Slowest relaxation of partner exchange among dimers of three kinds of atom

N particles react by
A + C ⇌ 2B, k = 1 forward, 6 back
A + E ⇌ B + D, k = 2 forward, 2 back
A + F ⇌ 2D, k = 4 forward, 2 back
B + E ⇌ C + D, k = 18 forward, 3 back
B + F ⇌ D + E, k = 6 forward, 3 back
C + F ⇌ 2E, k = 3 forward, 9 back
at rates k·nn′/N, or k·n(n − 1)/N for like reactants. Bound the master equation's least nonzero decay rate Δ, over all compositions, as N → ∞.

All bounds are rounded outwards (lower ones down, upper ones up). The percentage width comes from the printed bounds.

Write dp/dt = −Hp/N. Detailed balance holds at A:B:C:D:E:F = 2:1:3:2:1:1, so H is similar to a sum of positive terms hᵢⱼ, one for each pair of particles. It conserves n(B) + 2n(C) + n(E) and n(B) + 2n(C) − n(D) − 2n(F). Two particles: H = [[1,−12], [−1,12]] on AC,BB; H = [[2,−2], [−2,2]] on AE,BD; H = [[4,−4], [−4,4]] on AF,DD; H = [[18,−3], [−18,3]] on BE,CD; H = [[6,−3], [−6,3]] on BF,DE; H = [[3,−18], [−3,18]] on CF,EE; and H = 0 on any other pair. So a pair term has norm 21.

Upper bounds. The fractions obey a′ = −ac − 2ae − 4af + 6b² + 2bd + 2d², b′ = 2ac + 2ae − 12b² − 2bd − 18be − 6bf + 3cd + 3de, c′ = −ac + 6b² + 18be − 3cd − 3cf + 9e², d′ = 2ae + 8af − 2bd + 18be + 6bf − 3cd − 4d² − 3de, e′ = −2ae + 2bd − 18be + 6bf + 3cd + 6cf − 3de − 18e², f′ = −4af − 6bf − 3cf + 2d² + 3de + 9e². Near an equilibrium, linear observables are eigenfunctions up to an error of order 1/√N, so each nonzero eigenvalue x of the linearized dynamics is at least Δ. Among the species present, its matrix is minus the Jacobian. For absent species it is instead minus the rate matrix of one such particle in that background, which counts as lost when a reaction leaves two of them. A search for equilibria with low x gave these examples. By composition A:B:C:D:E:F,
1:0:0:0:0:0 has [[0,0,0,0,0,0], [0,0,0,0,0,0], [0,0,1,0,0,0], [0,0,0,0,0,0], [0,0,0,0,2,0], [0,0,0,0,0,4]], x³(x − 1)(x − 2)(x − 4) = 0, so Δ ≤ 1.
0:0:1:0:0:0 has [[1,0,0,0,0,0], [0,0,0,0,0,0], [0,0,0,0,0,0], [0,0,0,3,0,0], [0,0,0,0,0,0], [0,0,0,0,0,3]], x³(x − 1)(x − 3)² = 0, so Δ ≤ 1.
1:3:54:0:0:0 has [[54,−36,1,0,0,0], [−108,72,−2,0,0,0], [54,−36,1,0,0,0], [0,0,0,168,−56,0], [0,0,0,−168,56,0], [0,0,0,0,0,184]]/58, x³(58x − 127)(29x − 92)(29x − 112) = 0, so Δ ≤ 127/58.
72:0:0:12:0:1 has [[4,0,0,−48,0,288], [0,30,0,0,−180,0], [0,0,111,0,0,0], [−8,0,0,96,0,−576], [0,−30,0,0,180,0], [4,0,0,−48,0,288]]/85, x³(85x − 111)(17x − 42)(85x − 388) = 0, so Δ ≤ 111/85.
0:0:108:0:6:1 has [[124,0,0,0,0,0], [0,114,0,−342,0,0], [0,0,3,0,−108,324], [0,−114,0,342,0,0], [0,0,−6,0,216,−648], [0,0,3,0,−108,324]]/115, x³(115x − 124)(115x − 456)(115x − 543) = 0, so Δ ≤ 124/115.
8:48:1728:4:24:1 has [[1780,−584,8,−112,16,32], [−3504,1598,−28,−5160,836,288], [1728,−1008,23,5184,−1296,5184], [−56,−430,12,5384,−868,−352], [48,418,−18,−5208,1756,−10656], [4,6,3,−88,−444,5504]]/1813, so Δ ≤ 1.574.

Lower bounds. H² sums products of pair terms that coincide (≥ 0), share one particle (T) or are disjoint (R ≥ 0). If T + tR ≥ κH for n particles and some fixed t, averaging over the n-subsets of N particles gives T + tR(n − 3)/(N − 3) ≥ κH(N − 2)/(n − 2). For large N the left side is at most H², so Δ ≥ κ/(n − 2). For n = 3, κ is the least generalized eigenvalue away from the zero mode. On the worst classes of connected states on which H acts, leaving out repeated spectra:
AAC,ABB: H = [[2,−12], [−2,12]], T = [[2,−12], [−2,12]], κ = 1
AAE,ABD: H = [[4,−2], [−4,2]], T = [[8,−4], [−8,4]], κ = 2
AAF,ADD: H = [[8,−4], [−8,4]], T = [[32,−16], [−32,16]], κ = 4
ABE,ACD,BBD: H = [[20,−3,−4], [−18,4,−12], [−2,−1,16]], T = [[76,−5,−92], [−30,6,−12], [−46,−1,104]], 13κ² − 122κ + 153 = 0, κ = (61 − 2√433)/13
ABF,ADE,BDD: H = [[10,−3,−4], [−6,5,−4], [−4,−2,8]], T = [[48,−10,−28], [−20,16,−12], [−28,−6,40]], 4κ² − 35κ + 71 = 0, κ = (35 − √89)/8
ACE,BBE,BCD: H = [[3,−12,−2], [−1,48,−3], [−2,−36,5]], T = [[4,−384,28], [−32,1512,−94], [28,−1128,66]], 11κ² − 330κ − 520 = 0, κ = −1.501
ACF,AEE,BBF,BDE,CDD: H = [[8,−18,−12,0,−4], [−3,22,0,−2,0], [−1,0,24,−3,0], [0,−4,−12,23,−6], [−4,0,0,−18,10]], T = [[38,−162,−228,144,−40], [−27,152,60,−82,24], [−19,30,360,−114,22], [48,−164,−456,268,−72], [−40,144,264,−216,66]], 379κ⁴ − 11513κ³ + 89291κ² − 178453κ + 57612 = 0, κ = 0.3981
ADF,DDD: H = [[4,−12], [−4,12]], T = [[32,−96], [−32,96]], κ = 8
AEF,BDF,DDE: H = [[6,−2,−4], [−2,8,−6], [−4,−6,10]], T = [[16,4,−20], [4,42,−46], [−20,−46,66]], 11κ² − 99κ + 164 = 0, κ = (99 − √2585)/22
BCE,CCD: H = [[18,−6], [−18,6]], T = [[54,−18], [−54,18]], κ = 3
BCF,BEE,CDE: H = [[9,−18,−3], [−3,54,−3], [−6,−36,6]], T = [[36,−648,36], [−108,1944,−108], [72,−1296,72]], κ(κ − 36) = 0, κ = 0
BEF,CDF,DEE: H = [[24,−3,−6], [−18,6,−18], [−6,−3,24]], T = [[234,−9,−180], [−54,18,−54], [−180,−9,234]], (κ − 3)(5κ − 69) = 0, κ = 3
BFF,DEF: H = [[12,−3], [−12,3]], T = [[72,−18], [−72,18]], κ = 6
That proves nothing.
For n = 4, t = 1, κ is the least generalized eigenvalue away from the zero mode. On the worst classes of connected states on which H acts, leaving out repeated spectra:
ACCE,BBCE,BCCD: H = [[4,−12,−2], [−2,48,−6], [−2,−36,8]], T + R = [[10,−396,56], [−66,1632,−206], [56,−1236,150]], 7κ² − 226κ − 409 = 0, κ = (113 − 4√977)/7
ACCF,ACEE,BBCF,BBEE,BCDE,CCDD: H = [[12,−18,−12,0,0,−4], [−6,23,0,−12,−2,0], [−2,0,27,−18,−3,0], [0,−1,−3,102,−3,0], [0,−4,−12,−72,26,−12], [−4,0,0,0,−18,16]], T + R = [[108,−252,−312,432,144,−80], [−84,250,132,−1200,−54,48], [−52,66,516,−1728,−78,44], [12,−100,−288,8640,−310,36], [96,−108,−312,−7440,676,−252], [−80,144,264,1296,−378,204]], κ = 0.8881
BCCF,BCEE,CCDE: H = [[12,−18,−3], [−6,54,−6], [−6,−36,9]], T + R = [[90,−702,72], [−234,2106,−234], [144,−1404,162]], (5κ − 6)(κ − 39) = 0, κ = 6/5
That proves nothing.

Lower bounds on Δ as n grows. Knabe's version uses only the n-particle gap ε and the pair term's norm, and the other columns are κ/(n − 2):
n | largest matrix | gap ε of H ≥ | Knabe (ε − 21)/(n − 2) | t = 0 | t = 1 | t = 100 | seconds
3 | 5 | 5.438 | none | fails (≈ −1.5) | fails (≈ −1.5) | fails (≈ −1.5) | 0.05
4 | 6 | 6.848 | none | fails (≈ −0.86) | fails (≈ −0.86) | fails (≈ −0.86) | 0.08
5 | 9 | 8.23 | none | fails (≈ −0.45) | fails (≈ −0.45) | fails (≈ −0.45) | 0.1
7 | 18 | 10.92 | none | 0.0333 | 0.0333 | 0.0333 | 0.8
10 | 40 | 14.79 | none | 0.362 | 0.400 | 0.400 | 2

So 0.400 ≤ Δ ≤ 1, a width of 60% of the upper bound. A worst state (uncertified) at n = 10, t = 100 has mean composition 6:5:79:3:7:≈0%, against 0:0:100:0:0:0% for the nearest tied best equilibrium above.